The magnetization curve of a spin-½ Heisenberg strip with four sites, one square and one pentagon per cell

Each cell n ∈ ℤ has spins aₙ, bₙ, cₙ and dₙ of length ½ (ħ = 1), and

H = H₀ − h Sᶻ_total, with H₀ = Σₙ [aₙ·bₙ + bₙ·cₙ + aₙ·dₙ + dₙ·cₙ₊₁ + 0.75 (bₙ·bₙ₊₁ + cₙ·aₙ₊₁)].

Bound M, the ground state's Sᶻ per cell, for h ≥ 0.

Bounds on energies, M and h are rounded outwards (lower ones down, upper ones up). Widths come from the printed bounds.

Let e(h) be the ground-state energy per cell. At h = 1.75, the translates of

K = a₂·b₂ + 0.4 b₁·c₁ + 0.6 b₂·c₂ + a₂·d₂ + d₁·c₂ + 0.75 b₁·b₂ + 0.75 c₁·a₂ − 1.75 aᶻ₂ − 0.6 bᶻ₁ − 1.15 bᶻ₂ − 0.7 cᶻ₁ − 1.05 cᶻ₂ − dᶻ₁ − 0.75 dᶻ₂

add up to H. The lowest sectors of K begin at −2.318 for total Sᶻ = −½ (35 states), −2.926 for ½ (35), −3.0072 for 3/2 (21) and −2.875 for 5/2 (7). So e(1.75) ≥ −3.008.

Below, L ≤ e comes in the same way from clusters of up to ten spins, with the best added operator that cancels between translates. These are separate certificates, which are not printed, and L(1.75) = −2.723 improves on the bound from K. A matrix-product state with ⟨H₀⟩ ≤ ε and magnetization m (both rounded safely) gives e ≤ U = ε − hm, rounded up. Reversing all spins shows that M ≥ 0 for h > 0. A ground state at h is a trial state at h′, so (h′ − h)M ≤ U(h) − L(h′), and the best h′ on each side gives the last column. A cluster certificate proves M = 2 for h > 2.926.

h | ε | m | U | L | proved M
0 | −1.8219 | 0 | −1.8219 | −1.947 | within ±0.38
0.25 | −1.7703 | 0.3034 | −1.8461 | −1.965 | 0 to 0.49
0.5 | −1.7628 | 0.3333 | −1.9294 | −2.021 | 0 to 0.54
0.75 | −1.714 | 0.4074 | −2.0195 | −2.106 | 0.10 to 0.63
1 | −1.6381 | 0.5 | −2.1381 | −2.209 | 0.23 to 0.74
1.25 | −1.6381 | 0.5 | −2.2631 | −2.333 | 0.32 to 0.92
1.5 | −1.1025 | 0.8889 | −2.4358 | −2.504 | 0.45 to 1.15
1.75 | −0.9332 | 1 | −2.6832 | −2.723 | 0.71 to 1.30
2 | −0.308 | 1.336 | −2.98 | −3.006 | 1.02 to 1.55
2.25 | 0.0499 | 1.5052 | −3.3368 | −3.367 | 1.32 to 1.71
2.5 | 0.3476 | 1.6307 | −3.7291 | −3.774 | 1.44 to 1.80
2.75 | 0.7005 | 1.7648 | −4.1527 | −4.187 | 1.57 to 1.89
3 | 1.375 | 2 | −4.625 | −4.625 | 2

The trial states stay at m ≈ 1/2 (1/4 of saturation) from h = 1 to 1.25, but with U − L up to 0.0709 there, M is held only loosely. The trial state at h = 1 has, averaged over n, ⟨aᶻₙ⟩ = 0.099, ⟨bᶻₙ⟩ = 0.076, ⟨cᶻₙ⟩ = 0.099, ⟨dᶻₙ⟩ = 0.226, ⟨aₙ·bₙ⟩ = −0.335, ⟨bₙ·cₙ⟩ = −0.335, ⟨aₙ·dₙ⟩ = −0.305, ⟨dₙ·cₙ₊₁⟩ = −0.305, ⟨bₙ·bₙ₊₁⟩ = −0.217 and ⟨cₙ·aₙ₊₁⟩ = −0.262.

At h = 1.25, the rows 0.5 and 1.75 give (−2.021 + 2.2631)/0.75 ≤ M ≤ (−2.2631 + 2.723)/0.5. That interval depends on the cluster (a run of sites in the order a₁, b₁, c₁, d₁, a₂, …) as follows.

best of up to three clusters of each length, by the sum of both L | L(0.5) | L(1.75) | M(1.25) | width, as a part of saturation | time
a₁…c₂ | −2.292 | −2.804 | 0 to 1.09 | 55% | 0.2 s
a₁…d₂ | −2.181 | −2.781 | 0.10 to 1.04 | 47% | 0.3 s
a₁…a₃ | −2.088 | −2.746 | 0.23 to 0.97 | 37% | 1 s
first table (up to 10 spins) | −2.021 | −2.723 | 0.32 to 0.92 | 30% | 7 s

The rounded table can't prove an exactly flat plateau, but it limits how wide one can be. A state of magnetization M has ⟨H₀⟩ ≥ L + hM for every row of the first table. To be a ground state it must lie at or below every trial energy, which is possible only between the fields listed here for chosen values of M.

M | ⟨H₀⟩ ≥ | lowest h | highest h
0 | −1.947 | 0 | (−1.7628 + 1.947)/0.3333 ≤ 0.56
1/2 | −1.708 | (−1.708 + 1.7628)/(0.5 − 0.3333) ≥ 0.32 | (−0.9332 + 1.708)/(1 − 0.5) ≤ 1.55
1 | −0.973 | (−0.973 + 1.6381)/(1 − 0.5) ≥ 1.33 | (−0.308 + 0.973)/(1.336 − 1) ≤ 1.98